Random isotopes in a harmonic fcc lattice: the zero-point energy

Atoms of mass 1 (A) and 3 (B) on an infinite fcc lattice with alternating (001) layers of A and B atoms move in three dimensions. A spring along the unit vector d costs ½K(d·(x_i − x_j))², with K = 1 to first neighbours (6 springs per atom). Independently, with probability 2/3, each B atom has its mass multiplied by 4.
Bound the quantum ground-state energy per atom, e, with ħ = 1.

Bounds and ranges, including those in percent, are rounded outwards (lower ends down, upper ends up). Gaps and other percentages come from the printed bounds.

Let ξ = 1 or 1/4 be the factor on a B atom's inverse mass, so that ξ_k = ⟨ξᵏ⟩ = 1/2, 3/8, 11/32, 43/128. With D the force-constant matrix in mass-weighted coordinates, e = ½ tr √D per atom. This is 2.28477 to 2.28577 if every ξ = 1, and 1.87695 to 1.87914 if every ξ = 1/4. It is jointly concave in the ξ's and, as a trace norm, jointly convex in their square roots. By Jensen's inequality, the uniform crystal with ξ = 1/2 gives e ≤ 2.0465, and that with ξ = 4/9 = ⟨√ξ⟩² gives e ≥ 2.0119. With Φ the force constants, D has the spectrum of D′ = √Φ M⁻¹ √Φ, which is linear in the ξ's. Raising one ξ lowers D′^(−1/2), and with it the slope of e in any other, so e is also concave in the probability. Two pure domains thus give e ≥ 1/3 × 2.28477 + 2/3 × 1.87695 ≥ 2.0128.

At most μ₀ = 3 modes per atom can have ω > 0. The moments μ_k = tr Dᵏ per atom are sums over closed walks on the atoms. Staying has the matrix weight Σ K ddᵀ/m, and stepping along a spring −K ddᵀ/m. Using one B atom j times brings a factor ξ_j:
μ₁ = 6 + 2ξ₁ = 7
μ₂ = 26 + (8/3)ξ₁ + (8/3)ξ₂ + (2/9)ξ₁² = 511/18
μ₃ = 120 + 17ξ₁ + (16/3)ξ₂ + (1/3)ξ₁² + (32/9)ξ₃ + (8/9)ξ₁ξ₂ = 4751/36
μ₄ = 582 + (304/3)ξ₁ + (296/9)ξ₂ + (41/9)ξ₁² + (256/27)ξ₃ + (16/9)ξ₁ξ₂ + (128/27)ξ₄ + (128/81)ξ₁ξ₃ + (22/27)ξ₂² + (4/81)ξ₁²ξ₂ = 1689245/2592

Now 2e sums ω over the modes, and μ_k sums ω²ᵏ. By Hölder's inequality, e ≤ ½√(μ₀μ₁) ≤ 2.2913 and e ≥ ½√(μ₁³/μ₂) ≥ 1.7379. Polynomials that are nonnegative for ω ≥ 0 and have no odd power beyond ω, summed over the modes, do better:
(ω − 1)²(ω − 2)²(ω² + 6ω + 11) = ω⁶ − 12ω⁴ + 75ω² − 108ω + 44 ≥ 0, so 216e ≤ 44μ₀ + 75μ₁ − 12μ₂ + μ₃, or e ≤ 2.0755.
ω(ω − 1.5)²(ω − 2.5)²(316ω³ + 2528ω² + 7201ω + 7680) = 316ω⁸ − 5597ω⁶ + 36387.25ω⁴ − 129135.9375ω² + 108000ω ≥ 0, so 216000e ≥ 129135.9375μ₁ − 36387.25μ₂ + 5597μ₃ − 316μ₄, or e ≥ 1.8688.

Such polynomials with n double roots need the moments up to μ_2n, and the best roots are Gauss nodes. The moments are exact, from an expansion in the fluctuations of ξ with the listed number of terms.
n | μ_2n/μ_(2n−1) | terms | e ≥ | e ≤ | gap/upper bound | seconds from n − 1 to n
2 | 4.94 | 3786 | 1.887 | 2.063 | 8.5% | 0.02
3 | 5.29 | 29302 | 1.955 | 2.030 | 3.7% | 0.1
4 | 5.53 | 197202 | 1.985 | 2.020 | 1.7% | 0.9
5 | 5.68 | 1281690 | 1.9995 | 2.0172 | 0.88% | 7
The moments haven't caught up with the lower bound from uniform crystals, and 2.0128 ≤ e ≤ 2.0172.

The random mixture lies at most 0.22% above two pure domains. At other probabilities, with n = 4 or the domains for the lower bound:
probability | μ₁ | μ₂ | e ≥ | e ≤ | excess over domains
0.1 | 7.85 | 31.073 | 2.2439 (domains) | 2.2484 | at most 0.20%
0.25 | 7.625 | 30.355 | 2.1828 (domains) | 2.1887 | at most 0.27%
0.5 | 7.25 | 8401/288 | 2.0808 (domains) | 2.0878 | at most 0.34%
0.75 | 6.875 | 28.001 | 1.9789 (domains) | 1.9859 | at most 0.36%
0.9 | 6.65 | 27.307 | 1.9177 (domains) | 1.9243 | at most 0.35%